An infinite Lieb-lattice sheet of Hg, with a cell of 11.3 bohr and model ions

The sheet has two perpendicular axes of 11.3 bohr, and each cell holds Hg at (0, 0, 0), (1/2, 0, 0), (0, 1/2, 0), given as two fractions of those axes and a height z in bohr. The atoms are clamped model ions, with Z = 2, r_c = 1 for Hg. They repel as point charges, and attract an electron by −Z[erf(2r/r_c + 2) + erf(2r/r_c − 2)]/2r. Electrons, N = 6 per cell, move in all of three-dimensional space with kinetic energy p²/2 and repulsion 1/r (atomic units). Bound the ground-state energy per cell, e, in the limit of large periodic supercells. Then do the same for a second geometry (puckered sheet), with N = 8. That sheet has two perpendicular axes of 8.4 and 11.5 bohr, and each cell holds Hg at ±(0, 0.09, 2.65), ±(1/2, 0.41, 2.65), given as two fractions of those axes and a height z in bohr.

Bounds are rounded outwards (lower ones down, upper ones up). Gaps, percentages and bounds on energy differences come from the printed numbers.

From below. Replace the repulsion by erf(r/s)/r with s = 2.9, which is smaller and has a positive Fourier transform. Its energy then lies above its tangent at any reference charge (Onsager). Neutralize each ion by Gaussian clouds ∝ exp(−r²/w²), with the charges 2 (w = 2.1). The electrons become independent, and a cloud of charge q adds q erf(r/√(w² + s²))/r to its ion's potential, which makes it short-ranged:

r | 0.9 | 2 | 3 | 6 | 8
Hg | −0.25 | −0.43 | −0.16 | −0.0059 | −0.00039

The constants per cell are −N/(s√π) = −1.1673 for the electrons' self-energy, −1.6310 for the clouds', and 0.1669 from the leftover repulsions Σqq′ erfc(d/√(w² + w′² + s²))/d between sites at distance d. They come from these pairs, at unrounded d:

pair | d | number per cell | energy
Hg–Hg | 5.650 | 4 | 0.1536
Hg–Hg | 7.990 | 4 | 0.0130
Hg–Hg | 11.30 | 6 | 0.0003
others | – | – | 4×10⁻⁵

Neumann walls can only lower the levels, so cut space at a centred slab of thickness 12. Outside it the potential exceeds −0.018, so nothing there lies below the Fermi level, −0.108. Each screened ion's potential is negative from the walls on, so adding its mirror images lowers the potential inside and makes it periodic. Those bands are certified with 2991 cosine and plane waves, where a Schur complement for the others costs 0.00030 (partly a fixed safety margin on the levels), and on 49 k-points, where concavity in k costs 0.0095. With both allowances they sum to at least −1.1414, and the occupied ones, with all but the farthest waves' part of that complement, are:

band | parity | near k = 0 | sampled range | electrons | energy
1 | even in z | −0.260 | −0.260 to −0.220 | 2 | −0.4910
2 | even in z | −0.156 | −0.194 to −0.156 | 2 | −0.3617
3 | even in z | −0.108 | −0.190 to −0.108 | 2 | −0.2790
The energies total −1.1317. Concavity, the farthest waves and rounding take off another 0.0097.

From above. Take Bloch orbitals that vanish on the walls (2750 waves, periodic parts frozen around each of 16 k-points). Confining the electric field to the slab can only raise its energy (Thomson), which bounds the electrostatics by an Ewald sum over mirror images, whose cores only repel. The freezing damps exchange at separation r by no more than a factor 1 − (r/24)², and what lies beyond is negative and dropped.

trial state | kinetic | ions and Hartree ≤ | exchange ≤ | e ≤ | time
unpolarized | 1.0159 | −2.8461 | −1.0634 | −2.893 | 3 s

The lower bound depends on the clouds as follows, each with its own s. The sums list the three constants in the order above, and gaps are relative to the trial state's exchange energy.

clouds | s | constants + bands | e ≥ | gap to −2.893, over 1.0634 | time
points (w = 0) | 3.3 | −1.0258 − 2.0516 + 0.0450 − 0.8586 | −3.891 | 94% | 3 s
2 (w = 2.1) | 2.9 | −1.1673 − 1.6310 + 0.1669 − 1.1414 | −3.773 | 83% | 3 s
1.1 (w = 2) + 0.9 (w = 2.2) | 2.9 | −1.1673 − 1.6348 + 0.1655 − 1.1363 | −3.773 | 83% | 3 s

At fixed clouds, s trades two losses, measured here in the best trial state: the dropped repulsion erfc(r/s)/r, mirror images included, and the energy of the density's fluctuations about its mean.

s | dropped repulsion | fluctuations | constants + bands | e ≥
1.3 | 0.0982 | 1.63 | −2.6040 − 2.0884 + 0.0398 − 0.1591 | −4.812
2 | 0.222 | 0.811 | −1.6926 − 1.8909 + 0.0758 − 0.4627 | −3.971
2.9 | 0.436 | 0.407 | −1.1673 − 1.6310 + 0.1669 − 1.1414 | −3.773
3.6 | 0.638 | 0.264 | −0.9403 − 1.4507 + 0.2786 − 1.7334 | −3.846
4.3 | 0.865 | 0.182 | −0.7872 − 1.2955 + 0.4252 − 2.3531 | −4.011

The walls can also be moved in. The spreads are the electrons' uncertified rms z.

slab | potential outside ≥ | e ≥ (Neumann) | spread | e ≤ (Dirichlet) | spread
7 | −0.29 | −4.360 | some at the floor | −2.718 | 1.20
10 | −0.058 | −3.787 | 1.54 | −2.876 | 1.45
12 | −0.018 | −3.773 | 1.50 | −2.893 | 1.52

So −3.773 ≤ e ≤ −2.893, a gap of 0.147 per electron. Per cell it is 83% of the trial exchange energy and 30% of the upper bound's size. Narrowing the slab to 7 costs 0.587 below and 0.175 above, and there the proved floor outside, which is not sharp, limits the Fermi level. At s = 2.9 the two losses make up 49.5% and 46.3% of the gap, and the band sum's allowances 1.1%, which leaves 3.1% for the rest.

The second sheet. With s = 2.8 and the clouds 2 (w = 2.1), the pair terms include 0.152 from 4 Hg–Hg at 5.584, 0.068 from 2 Hg–Hg at 5.690, 0.007 from 4 Hg–Hg at 8.400, 0.004 from 4 Hg–Hg at 8.877 and 0.008 from 8 Hg–Hg at 8.877. In a slab of 17, the floor outside is −0.013 and the bands fill to −0.0784:

band | near k = 0 | sampled range | electrons | energy
1 | −0.267 | −0.267 to −0.204 | 2 | −0.481
2 | −0.217 | −0.244 to −0.188 | 2 | −0.426
3 | −0.149 | −0.178 to −0.134 | 2 | −0.309
4 | −0.078 | −0.160 to −0.078 | 2 | −0.239
The energies total −1.455. Concavity, the farthest waves and rounding take off another 0.013.

trial state | kinetic | ions and Hartree ≤ | exchange ≤ | e ≤ | time
unpolarized | 1.357 | −3.794 | −1.411 | −3.84 | 8 s

clouds | s | constants + bands | e ≥ | gap to −3.84, over 1.411 | time
points (w = 0) | 3.3 | −1.368 − 2.735 + 0.070 − 1.184 | −5.22 | 98% | 31 s
2 (w = 2.1) | 2.8 | −1.612 − 2.212 + 0.240 − 1.468 | −5.06 | 86% | 25 s

s | dropped repulsion | fluctuations | constants + bands | e ≥
1.3 | 0.132 | 2.18 | −3.472 − 2.784 + 0.062 − 0.213 | −6.41
2 | 0.300 | 1.09 | −2.257 − 2.521 + 0.117 − 0.639 | −5.30
2.8 | 0.565 | 0.587 | −1.612 − 2.212 + 0.240 − 1.468 | −5.06
3.5 | 0.858 | 0.378 | −1.290 − 1.967 + 0.413 − 2.322 | −5.17
4.2 | 1.21 | 0.260 | −1.075 − 1.755 + 0.656 − 3.268 | −5.45

slab | potential outside ≥ | e ≥ (Neumann) | spread | e ≤ (Dirichlet) | spread
12 | −0.22 | −5.42 | some at the floor | −3.70 | 2.81
15 | −0.042 | −5.07 | 3.03 | −3.83 | 3.01
17 | −0.013 | −5.06 | 2.98 | −3.84 | 3.07

So −5.06 ≤ e ≤ −3.84, a gap of 0.153 per electron. Per atom (3 in the first cell and 4 in the second), the second energy minus the first lies between −0.31 and 0.30, though the upper bounds alone differ by 0.004.